Magnetization steps of spins 1/2 on a polyhedron of 20 triangles and 2 quadrilaterals

All 14 sites have spin s = 1/2. H = Σ J Sᵢ·Sⱼ over 34 bonds:
J = 1 on the path 1–2–…–14, 1–4, 1–6, 1–7, 2–4, 2–7, 2–8, 3–9, 3–10, 4–6, 4–10, 5–10, 5–12, 6–14, 7–13, 7–14, 8–13, 9–11, 9–13, 10–12, 11–13, 12–14
Bound the lowest energy E(S) of each total spin. With M the total Sᶻ, which M are provably the ground state's in H − hM?

Bounds on E(S) are rounded outwards (lower ones down, upper ones up), and the largest ε is rounded up. Gaps, steps and percentages come from the printed numbers.

The polarized state has E(7) = 34×0.25 = 8.5. A magnon Σ uᵢS⁻ᵢ lowers this by ε if εuᵢ = Σⱼ J sⱼ(uᵢ − uⱼ). Here Σⱼ J sⱼ is 2 on {1,3,5,8,11,14}, 2.5 on {2,6,9,12} and 3 on {4,7,10,13}, which leads to ε(ε − 2)²(ε − 5/2)(ε − 7/2)³(ε² − (9/2)ε + 4)²(ε³ − 8ε² + (75/4)ε − 23/2) = 0. The largest ε is the top root of ε³ − 8ε² + (75/4)ε − 23/2, just under 4.1486. Magnons are bosons whose hard cores and SᶻSᶻ repulsion (J > 0) only raise the energy, so E(7 − k) ≥ 8.5 − 4.1486k, and ε is the saturation field.

For S = 3, split H − (7/2)M into solvable pieces and their symmetry images, whose minima add up to a lower bound. S(A) sums the spins on the sites A, and a ⊗ b → c gives the sizes of two spins and of their sum. M′ is a piece's own M:
  (3/8) S₂·S(3,8) − (9/16)M′ is least at 1/2 ⊗ 1 → 1/2: (3/8)×(−1) − (9/16)×(1/2) = −21/32; likewise S₆·S(5,14), S₉·S(3,8) and S₁₂·S(5,14)
  (1/8) S₂·S(1,3,8) − (1/4)M′ is least at 1/2 ⊗ 3/2 → 1: (1/8)×(−5/4) − (1/4)×1 = −13/32; likewise S₆·S(1,5,14), S₉·S(3,8,11) and S₁₂·S(5,11,14)
  (1/16) S₄·S(1,3) − (3/32)M′ is least at 1/2 ⊗ 1 → 1/2: (1/16)×(−1) − (3/32)×(1/2) = −7/64 [8 images]
  (1/16) S₄·S(2,6,10) is least at 1/2 ⊗ 3/2 → 1: (1/16)×(−5/4) = −5/64; likewise S₇·S(2,6,13), S₁₀·S(4,9,12) and S₁₃·S(7,9,12)
  (7/32) S(1,2,4)² − (21/32)M′ is least at spin 1/2: (7/32)×(3/4) − (21/32)×(1/2) = −21/128 [8 images]
  (1/4) S(2,3,4)² − (11/16)M′ is least at spin 1/2: (1/4)×(3/4) − (11/16)×(1/2) = −5/32 [8 images]
  (7/32) S(3,4,10)² − (5/16)M′ is least at spin 1/2: (7/32)×(3/4) − (5/16)×(1/2) = 1/128; likewise S(4,5,10)², S(7,8,13)² and S(7,13,14)²
Bonds in several pieces get their full J: 2×7/16 + 1/8 = 1 on 1–2; 2×7/16 + 2×1/16 = 1 on 1–4, 4–10; 1/2 + 3/8 + 1/8 = 1 on 2–3; 1/2 + 7/16 + 1/16 = 1 on 2–4, 3–4 (and bonds equivalent by symmetry). The pieces' fields total 4×21/32 + 2×1/4 + 4×3/32 = 7/2 on 1, 11; 2×11/16 + 2×21/32 + 9/16 + 1/4 = 7/2 on 2, 6, 9, 12; 2×11/16 + 2×9/16 + 5/16 + 2×1/4 + 2×3/32 = 7/2 on 3, 5, 8, 14; 2×11/16 + 2×21/32 + 2×5/16 + 2×3/32 = 7/2 on 4, 7, 10, 13. Subtract the squares' s(s+1) terms, 333/32. The sum is −4×21/32 − 4×13/32 − 8×7/64 − 4×5/64 − 8×21/128 − 8×5/32 + 4×1/128 − 333/32 = −147/8, so at M = S, E(S) ≥ −147/8 + (7/2)S.

A moment bound minimizes ⟨H⟩ requiring only ⟨O†O⟩ ≥ 0 for spin polynomials O of a given degree, and that S² acts as S(S+1) in the moments used. From degree 2 it also uses two facts about a sector's lowest state: ⟨[H, Sᵢ·Sⱼ×Sₖ]⟩ = 0, and ⟨[O, [H, O]]⟩ ≥ 0 for O = Σ c Sᵢ·Sⱼ. At S = 3 the sizes are 21 (<0.1 s) and 465 (1 s) moments. Certified bounds on E(S), with the pieces retuned for each S:
S | multiplets | magnons ≥ | pieces ≥ | degree 1 ≥ | degree 2 ≥ | trial ≤
6 | 13 | 4.351 | 4.100 | −3.741 | 4.349 | 4.352
5 | 77 | 0.202 | −0.299 | −6.750 | 0.581 | 0.662
4 | 273 | −3.946 | −4.226 | −9.250 | −2.406 | −2.202
3 | 637 | −8.095 | −7.875 | −11.221 | −4.714 | −4.531
2 | 1001 | −12.243 | −9.215 | −12.588 | −6.327 | −5.970
1 | 1001 | −16.392 | −9.500 | −13.268 | −7.335 | −7.040
0 | 429 | −20.541 | −9.500 | −12.957 | −7.675 | −7.484

Relative to the spectrum's width, about 8.5 + 7.484 = 15.984, the worst gaps to the trial energies are 82% for magnons (at S = 0), 21% for pieces (at S = 3), 51% for degree 1 (at S = 6) and 2.2% for degree 2 (at S = 2).

M = S is lowest wherever its trial energy − hS is below the lower bound − hS′ of every other spin S′. That proves these steps below saturation:
  M = 0 between h = 0 and −7.335 + 7.484 = 0.149
  M = 1 between h = −7.04 + 7.675 = 0.635 and −6.327 + 7.04 = 0.713
  M = 3 between h = −4.531 + 6.327 = 1.796 and −2.406 + 4.531 = 2.125
  M = 4 between h = −2.202 + 4.714 = 2.512 and 0.581 + 2.202 = 2.783
  M = 5 between h = 0.662 + 2.406 = 3.068 and 4.351 − 0.662 = 3.689
  M = 6 between h = 4.352 − 0.581 = 3.771 and 8.5 − 4.352 = 4.148
The widest of these, at 5/7 of the full M, spans 15% of the saturation field. The table leaves M = 2 undecided.